Smearing bounds for a quantum plasma of three species

Point charges Z fill space on a rigid background of charge density −3/(4πr_s³), with Coulomb forces, in Hartree units. We bound the ground-state energy per particle, ε, at r_s = 0.03, 0.2, 3 and 8.

Species | Fixed share | Z | Mass | Statistics
A | 0.1 | 1 | 1 | Bose
B | 0.5 | 2 | 2 | Fermi, two flavours
C | 0.4 | 5 | 4 | Bose

Bounds are rounded outwards (lower ones down, upper ones up), and each species' trial energy is rounded up. Gaps come from the printed numbers.

Following Lieb and Narnhofer, smear each charge over a radius R, with a share Q(y) of it within yR. By Newton's theorem that lowers the repulsion, and with the self-energies Z²α/R added the electrostatic energy is positive. Here α = (1 + ∫₀¹Q²/y² dy)/2. The background costs ZβR²/(2r_s³) more, with β = ∫₀¹y² dQ. The best R = r_s∛(Zα/β) bounds the potential energy by −cZ^(5/3)/r_s, where c = (3/2)∛(α²β).

(a) The density ∝ (1 + 5y)(1 − y³)/y has Q = (15/34)y² + (25/17)y³ − (3/17)y⁵ − (25/34)y⁶, so Q²/y² = (225/1156)y² + (375/289)y³ + (625/289)y⁴ − (45/289)y⁵ − (675/578)y⁶ − (625/289)y⁷ + (9/289)y⁸ + (75/289)y⁹ + (625/1156)y¹⁰. Then 2α = 1 + 75/1156 + 375/1156 + 125/289 − 15/578 − 675/4046 − 625/2312 + 1/289 + 15/578 + 625/12716 = 255865/178024, and β = 15/68 + 15/17 − 15/119 − 75/136 = 405/952. So ∛(α/β) = 1.191 and c ≤ 0.9052.

(b) The density ∝ y(1 + 2y)(1 − y²) has Q = (105/83)y⁴ + (168/83)y⁵ − (70/83)y⁶ − (120/83)y⁷, so Q²/y² = (11025/6889)y⁶ + (35280/6889)y⁷ + (13524/6889)y⁸ − (48720/6889)y⁹ − (35420/6889)y¹⁰ + (16800/6889)y¹¹ + (14400/6889)y¹². Then 2α = 1 + 1575/6889 + 4410/6889 + 4508/20667 − 4872/6889 − 3220/6889 + 1400/6889 + 14400/89557 = 342902/268671, and β = 70/83 + 120/83 − 105/166 − 280/249 = 265/498. So ∛(α/β) = 1.062 and c ≤ 0.9010.

(c) The density ∝ y²(1 − y³) has Q = (8/3)y⁵ − (5/3)y⁸, so Q²/y² = (64/9)y⁸ − (80/9)y¹¹ + (25/9)y¹⁴. Then 2α = 1 + 64/81 − 20/27 + 5/27 = 100/81, and β = 40/21 − 4/3 = 4/7. So ∛(α/β) = 1.026 and c ≤ 0.9025.

The uniform ball has α = β = 3/5 and c = 9/10, the best of these. Here ⟨Z^(5/3)⟩ = 0.1 + 0.5 × 3.1748 + 0.4 × 14.620 = 7.5354, which one radius for all would raise to ∛(⟨Z²⟩²⟨Z⟩) = ∛(12.1² × 3.1) = 7.6850. Ideal Fermi seas bound the kinetic energy by (0.5 × 0.16370)/r_s² = 0.081850/r_s². From above, fermions take the best of a Fermi sea, a polarized one and a polarized determinant of Gaussians on a bcc lattice while bosons take a Bogoliubov state or a bcc crystal of Gaussians. The species are either mixed but independent, or apart in neutral domains, and the table has each one's energy per particle.

r_s | 0.03 | 0.2 | 3 | 8
ε ≥, uniform balls of one radius | −139.7 | −32.54 | −2.297 | −0.8633
ε ≥, (a) | −136.5 | −32.06 | −2.265 | −0.8514
ε ≥, (b) | −135.4 | −31.91 | −2.255 | −0.8474
ε ≥, (c) | −135.8 | −31.96 | −2.258 | −0.8489
ε ≥, uniform balls with R ∝ ∛Z | −135.2 | −31.87 | −2.252 | −0.8465
A mixed | −2.1 (Bogoliubov) | −0.44 (Bogoliubov) | −0.043 (crystal) | −0.0237 (crystal)
B mixed | 148.7 (sea) | −0.89 (sea) | −0.486 (crystal) | −0.2061 (crystal)
C mixed | −141.9 (Bogoliubov) | −41.51 (crystal) | −3.512 (crystal) | −1.3552 (crystal)
ε ≤, mixed | 17.4 | −17.09 | −1.652 | −0.6475
A apart | −5.2 (Bogoliubov) | −1.16 (Bogoliubov) | −0.108 (Bogoliubov) | −0.0469 (crystal)
B apart | 338.3 (sea) | 1.43 (sea) | −0.659 (crystal) | −0.2891 (crystal)
C apart | −163.1 (Bogoliubov) | −46.74 (crystal) | −4.043 (crystal) | −1.5631 (crystal)
ε ≤, apart | 103.4 | −18.09 | −1.957 | −0.7744
best gap/(0.9⟨Z^(5/3)⟩/r_s) | 68% | 41% | 13% | 8.5%